Superlattice of three kinds of layer, with ε₁, ε₂, ε₃, ε₄, ε₅ and ε₆

An infinite stack has layers of kinds A, B and C. A bracket is 1 if the layers that end at i match it, forwards or backwards, and 0 otherwise, where a dot matches any layer. The energy is the sum over i of w = ε₁[B] + ε₂[AB] + ε₃[AC] + ε₄[BC] + ε₅[A.B] + ε₆[ABC]. Bound the least energy per layer, E₀, over all sequences, for (ε₁, ε₂, ε₃, ε₄, ε₅, ε₆) = (1, −2, 1, −1, 1, −2), (−4, −6, 1, 2, −4, 2) and (−2, 6, −3, −2, −3, 3).

A sequence is a walk v → v′ on 9 states, the last two symbols, and w(x) is the cost of appending x. For any function u, u(v′) − u(v) telescopes, so E₀ ≥ min [w + u(v′) − u(v)] over all steps. Any cycle's mean cost is an upper bound, and the best u reaches the minimum mean cycle.

For (1, −2, 1, −1, 1, −2), no step is cheaper than appending A to CB, so E₀ ≥ −2 − 2 = −4. Let fₖ(v) = min [w + fₖ₋₁(v′)], with f₀ = 0, be the least cost of k steps from v.

v | w(A) | w(B) | w(C) | f₁ | f₂ | f₃ | f₄
AA | 0 | 0 | 1 | 0 | −3 | −3 | −7
AB | −2 | 2 | −3 | −3 | −3 | −7 | −8
AC | 1 | 1 | 0 | 0 | −3 | −4 | −7
BA | 1 | −1 | 1 | −1 | −4 | −4 | −8
BB | −1 | 1 | −1 | −1 | −2 | −5 | −6
BC | 2 | 0 | 0 | 0 | −4 | −5 | −8
CA | 0 | −1 | 1 | −1 | −4 | −4 | −8
CB | −4 | 1 | −1 | −4 | −5 | −8 | −8
CC | 1 | 0 | 0 | 0 | −4 | −5 | −8

Cutting the walk into free pieces of k steps gives E₀ ≥ min fₖ/k = −4, −5/2, −8/3, −2. Karp's algorithm finds the cycle (ABCB), which gives E₀ ≤ −2, leaving gaps of 67%, 17%, 22%, 0. Gaps are relative to the full range of the energy per layer, from the minimum to the maximum mean cycle, 3. Take u = min [fₖ + 2k] over k = 0 to 4. Then no excess Δ = w + u(v′) − u(v) + 2 is negative:

v | u | Δ(A) | Δ(B) | Δ(C)
AA | 0 | 2 | 1 | 3
AB | −1 | 1 | 5 | 0
AC | 0 | 3 | 1 | 2
BA | 0 | 3 | 0 | 3
BB | 0 | 1 | 3 | 1
BC | 0 | 4 | 0 | 2
CA | 0 | 2 | 0 | 3
CB | −2 | 0 | 5 | 3
CC | 0 | 3 | 0 | 2

Δ vanishes along CB → BA → AB → BC → CB, which repeats (ABCB), so E₀ = (ε₁ + ε₂ + ε₄ + ε₆)/2 = −2. No other cycle ties. A cheapest fault, …(ABCB) ABABCB (ABCB)…, pays 1 on AB → BA. Now vary ε₅ alone. As E₀ is concave, certificates at the crossings and limits (not shown) prove the whole table.

a ground state | E₀ | range
(AABB) | (2ε₅ − 1)/2 | ε₅ ≤ −11/6
(AABCB) | (2ε₅ − 8)/5 | −11/6 ≤ ε₅ ≤ −1
(ABCB) | −2 | ε₅ ≥ −1

For (−4, −6, 1, 2, −4, 2), no step is cheaper than appending B to AA, so E₀ ≥ −4 − 6 − 4 = −14.

v | w(A) | w(B) | w(C) | f₁ | f₂ | f₃ | f₄
AA | 0 | −14 | 1 | −14 | −22 | −32 | −42
AB | −6 | −8 | 4 | −8 | −18 | −28 | −36
AC | 1 | −6 | 0 | −6 | −10 | −20 | −30
BA | −4 | −10 | 1 | −10 | −18 | −28 | −38
BB | −10 | −4 | 2 | −10 | −20 | −28 | −38
BC | −3 | −2 | 0 | −3 | −13 | −21 | −31
CA | 0 | −10 | 1 | −10 | −18 | −28 | −38
CB | −4 | −4 | 2 | −4 | −14 | −24 | −32
CC | 1 | −2 | 0 | −2 | −9 | −17 | −27

So E₀ ≥ min fₖ/k = −14, −11, −32/3, −21/2. Karp's algorithm finds the cycle (ABB), which gives E₀ ≤ −28/3, leaving gaps of 45%, 16%, 13%, 11%. Gaps are relative to the full range, 31/3. Take u = min [fₖ + (28/3)k] over k = 0 to 4. Then no excess Δ = w + u(v′) − u(v) + 28/3 is negative:

v | u | Δ(A) | Δ(B) | Δ(C)
AA | −14/3 | 28/3 | 0 | 15
AB | 0 | 8/3 | 0 | 40/3
AC | 0 | 29/3 | 10/3 | 28/3
BA | −2/3 | 4/3 | 0 | 11
BB | −4/3 | 0 | 16/3 | 38/3
BC | 0 | 17/3 | 22/3 | 28/3
CA | −2/3 | 16/3 | 0 | 11
CB | 0 | 14/3 | 4 | 34/3
CC | 0 | 29/3 | 22/3 | 28/3

Δ vanishes along BB → BA → AB → BB, which repeats (ABB), so E₀ = (2ε₁ + 2ε₂ + 2ε₅)/3 = −28/3. No other cycle ties. A cheapest fault, …(ABB) AABB (ABB)…, pays 4/3 on BA → AA. Now vary ε₅ alone.

a ground state | E₀ | range
(AABB) | ε₅ − 5 | ε₅ ≤ −5
(ABB) | (2ε₅ − 20)/3 | −5 ≤ ε₅ ≤ −2
(AB) | −8 | ε₅ ≥ −2

For (−2, 6, −3, −2, −3, 3), no step is cheaper than appending B to AC, so E₀ ≥ −2 − 2 − 3 = −7.

v | w(A) | w(B) | w(C) | f₁ | f₂ | f₃ | f₄
AA | 0 | 1 | −3 | −3 | −10 | −12 | −18
AB | 6 | −5 | 1 | −5 | −7 | −13 | −16
AC | −3 | −7 | 0 | −7 | −9 | −15 | −18
BA | −3 | 4 | −3 | −3 | −10 | −13 | −18
BB | 3 | −2 | −2 | −2 | −8 | −11 | −18
BC | −6 | −4 | 0 | −6 | −9 | −16 | −18
CA | 0 | 4 | −3 | −3 | −10 | −12 | −18
CB | 9 | −2 | −2 | −2 | −8 | −11 | −18
CC | −3 | −4 | 0 | −4 | −6 | −13 | −15

So E₀ ≥ min fₖ/k = −7, −5, −16/3, −9/2. Karp's algorithm finds the cycle (ACBC), which gives E₀ ≤ −9/2, leaving gaps of 26%, 5.3%, 8.8%, 0. Gaps are relative to the full range, 19/2. Take u = min [fₖ + (9/2)k] over k = 0 to 4. Then no excess Δ = w + u(v′) − u(v) + 9/2 is negative:

v | u | Δ(A) | Δ(B) | Δ(C)
AA | −1 | 9/2 | 6 | 0
AB | −1/2 | 10 | 0 | 7/2
AC | −5/2 | 3 | 0 | 7
BA | −1 | 3/2 | 9 | 0
BB | 0 | 13/2 | 5/2 | 0
BC | −5/2 | 0 | 3 | 7
CA | −1 | 9/2 | 9 | 0
CB | 0 | 25/2 | 5/2 | 0
CC | 0 | 1/2 | 1/2 | 9/2

Δ vanishes along BC → CA → AC → CB → BC, which repeats (ACBC), so E₀ = (ε₁ + 2ε₃ + 2ε₄ + 2ε₅)/4 = −9/2. No other cycle ties. A cheapest fault, …(ACBC) ACBBC (ACBC)…, pays 5/2 on CB → BB. Now vary ε₅ alone.

a ground state | E₀ | range
(AABB) | 2 + ε₅ | ε₅ ≤ −10
(ACBC) | (ε₅ − 6)/2 | −10 ≤ ε₅ ≤ 0
(AC) | −3 | ε₅ ≥ 0